Random pinning in a harmonic rectangular lattice: the zero-point energy

Atoms of mass 1 on the infinite rectangular lattice have one displacement x each. A site has 2 horizontal bonds and 2 vertical bonds. A bond costs ½K(x_i − x_j)², with K = 1 (horizontal) and 2 (vertical), and each site has a tether x². Independently, with probability 1/4, each tether has its stiffness multiplied by 9.
Bound the quantum ground-state energy per atom, e, with ħ = 1.

Bounds and ranges, including those in percent, are rounded outwards (lower ends down, upper ends up). Gaps and other percentages come from the printed bounds.

Let ξ = 1 or 9 be the factor on a tether's stiffness, so that ξ_k = ⟨ξᵏ⟩ = 3, 21, 183, 1641. With D the force-constant matrix in mass-weighted coordinates, e = ½ tr √D per atom. This is 1.383155 to 1.383156 if every ξ = 1, and 2.444115 to 2.444116 if every ξ = 9. It is jointly concave in the ξ's and, as a trace norm, jointly convex in their square roots. By Jensen's inequality, the uniform crystal with ξ = 3 gives e ≤ 1.717, and that with ξ = 9/4 = ⟨√ξ⟩² gives e ≥ 1.600. Raising one ξ lowers D^(−1/2), and with it the slope of e in any other, so e is also concave in the probability. Two pure domains thus give e ≥ 3/4 × 1.383155 + 1/4 × 2.444115 ≥ 1.648.

At most μ₀ = 1 mode per atom can have ω > 0. The moments μ_k = tr Dᵏ per atom are sums over closed walks on the atoms. Staying has the weight (6 + 2ξ)/m, and stepping along a bond −K/m. Using one tether j times brings a factor ξ_j:
μ₁ = 6 + 2ξ₁ = 12
μ₂ = 46 + 24ξ₁ + 4ξ₂ = 202
μ₃ = 396 + 276ξ₁ + 72ξ₂ + 8ξ₃ = 4200
μ₄ = 3654 + 3168ξ₁ + 1024ξ₂ + 80ξ₁² + 192ξ₃ + 16ξ₄ = 96774

Now 2e sums ω over the modes, and μ_k sums ω²ᵏ. By Hölder's inequality, e ≤ ½√(μ₀μ₁) ≤ 1.7321 and e ≥ ½√(μ₁³/μ₂) ≥ 1.4624. Polynomials that are nonnegative for ω ≥ 0 and have no odd power beyond ω, summed over the modes, do better:
(ω − 3)²(ω − 5)²(ω² + 16ω + 79) = ω⁶ − 83ω⁴ + 3811ω² − 15360ω + 17775 ≥ 0, so 30720e ≤ 17775μ₀ + 3811μ₁ − 83μ₂ + μ₃, or e ≤ 1.6583.
ω(ω − 3)²(ω − 5)²(79ω³ + 1264ω² + 7201ω + 15360) = 79ω⁸ − 5597ω⁶ + 145549ω⁴ − 2066175ω² + 3456000ω ≥ 0, so 6912000e ≥ 2066175μ₁ − 145549μ₂ + 5597μ₃ − 79μ₄, or e ≥ 1.6283.

Such polynomials with n double roots need the moments up to μ_2n, and the best roots are Gauss nodes. The moments are exact, from an expansion in the fluctuations of ξ with the listed number of terms.
n | μ_2n/μ_(2n−1) | terms | e ≥ | e ≤ | gap/upper bound | seconds from n − 1 to n
2 | 23.0 | 22 | 1.6299 | 1.6561 | 1.6% | 0.002
3 | 24.6 | 70 | 1.6451 | 1.6517 | 0.40% | 0.002
4 | 25.1 | 210 | 1.64975 | 1.65113 | 0.084% | 0.004
5 | 25.3 | 610 | 1.65065 | 1.65101 | 0.022% | 0.005
6 | 25.5 | 1732 | 1.650899 | 1.650989 | 0.0055% | 0.01
8 | 25.8 | 13370 | 1.650976 | 1.650983 | 0.00042% | 0.08
In all, 1.650976 ≤ e ≤ 1.650983.

The random mixture lies 0.156% to 0.158% above two pure domains. At other probabilities, with n = 12:
probability | μ₁ | μ₂ | e ≥ | e ≤ | excess over domains
0.1 | 9.6 | 125.2 | 1.490525 | 1.490526 | 0.085% to 0.086%
0.5 | 16 | 330 | 1.916955 | 1.916956 | 0.173% to 0.174%
0.75 | 20 | 458 | 2.181282 | 2.181283 | 0.110% to 0.111%
0.9 | 22.4 | 534.8 | 2.339153 | 2.339154 | 0.048% to 0.049%